A Delsarte–Yudin test of a regular simplex with 17 vertices with all antipodes as a ground state of 1/r² on S¹⁵

N = 34 classical particles lie on the unit sphere in ℝ¹⁶, and r is the chord between two. The energy E sums 1/r² over all 561 pairs, and E₀ is its minimum. The candidate is the vectors in ℝ¹⁷ with 1 entry 16 and 16 entries −1, normalized, in the hyperplane of zero sum, together with their negatives.

Bounds are rounded outwards (lower ones down, upper ones up). Unlike other decimals, differences from a bound (also as percentages) use its printed value.

Each has squared length 272. Moving j of the positive entries, in C(1, j) C(16, j) ways, lowers the dot product by 289j, so the inner product of the unit vectors is 1 − (17/16)j. The negatives repeat each count with the opposite sign.

With t = x·y = 1 − r²/2, a pair has f(t) = 1/(2 − 2t). The zonal polynomials of S¹⁵ are P₁ = t, P₂ = (16t² − 1)/15, P₃ = (6t³ − t)/5, P₄ = (120t⁴ − 36t² + 1)/85, … Decimals are calculated from unrounded values, and then rounded.
t | partners n | f | P₂ | P₃ | P₄
−1 | 1 | 1/4 | 1 | −1 | 1
−1/16 | 16 | 8/17 | −1/16 | 25/2048 | 83/8192
1/16 | 16 | 8/15 | −1/16 | −25/2048 | 83/8192
So E/N = ½ Σ n f = 16639/2040. The candidate's structure factors S_k = 1 + Σ n P_k are S₁ = 0, S₂ = 0, S₃ = 0, S₄ = 595/256, so it's a 3-design. Any configuration's S_k are sums of squares, and for h = Σ c_k P_k,
2E/N = 34c₀ − h(1) + Σ n (f − h) + Σ_(k≥1) c_k S_k.
A bound needs h ≤ f and c₁, c₂, … ≥ 0.

Interpolating f at its own −1, −1/16, −1/16, 1/16, 1/16 gives Newton coefficients 1/4, 4/17, 64/289, 1024/4335, 16384/65025, and h = 16667/31212 + (22784/39015) P₁ + (3912/7225) P₂ + (16384/39015) P₃ + (2048/11475) P₄. It proves E₀/N ≥ 7.9489, and misses the candidate by (c₄S₄)/2 ≈ 0.207.

In an ideal 3-design, the 33 partners would have Σt = −1, Σt² = 9/8, Σt³ = −1. Gauss quadrature puts them at the roots of 136t² + 120t − 1, that is at −0.8906, 0.0083, with weights 1.42, 31.58. Let h touch f nearby. The divided differences of f at −6/7, −6/7, 0, 0 are
order 0: 7/26, 7/26, 1/2, 1/2
order 1: 49/338, 7/26, 1/2
order 2: 49/338, 7/26
order 3: 49/338
Newton's products expand as
t + 6/7 = 6/7 + P₁
(t + 6/7)² = 625/784 + (12/7) P₁ + (15/16) P₂
(t + 6/7)²t = 3/28 + (265/294) P₁ + (45/28) P₂ + (5/6) P₃
So h = 2837/5408 + (1063/2028) P₁ + (1995/5408) P₂ + (245/2028) P₃. The slack f − h = (49/338)(t + 6/7)²t²/(1 − t) is nonnegative on [−1, 1). Hence E₀/N ≥ (34c₀ − h(1))/2 = (34 × 2837/5408 − 20/13)/2, and
8.14885 ≤ E₀/N ≤ 8.15638.

These bounds differ by 0.00753, which is 1.0% of the 0.728 saved over random positions. Of the slack, 9.8% comes from t = −1, 35.8% from t = −1/16 and 54.4% from t = 1/16. The best of 100 numerical descents has the candidate's energy, to 0.01% of the gap, so its optimality is left open here.

Lower degrees give 8.00 (degree 1, contacts at −0.03) and 8.140 (degree 2, contacts at −1, 0.004).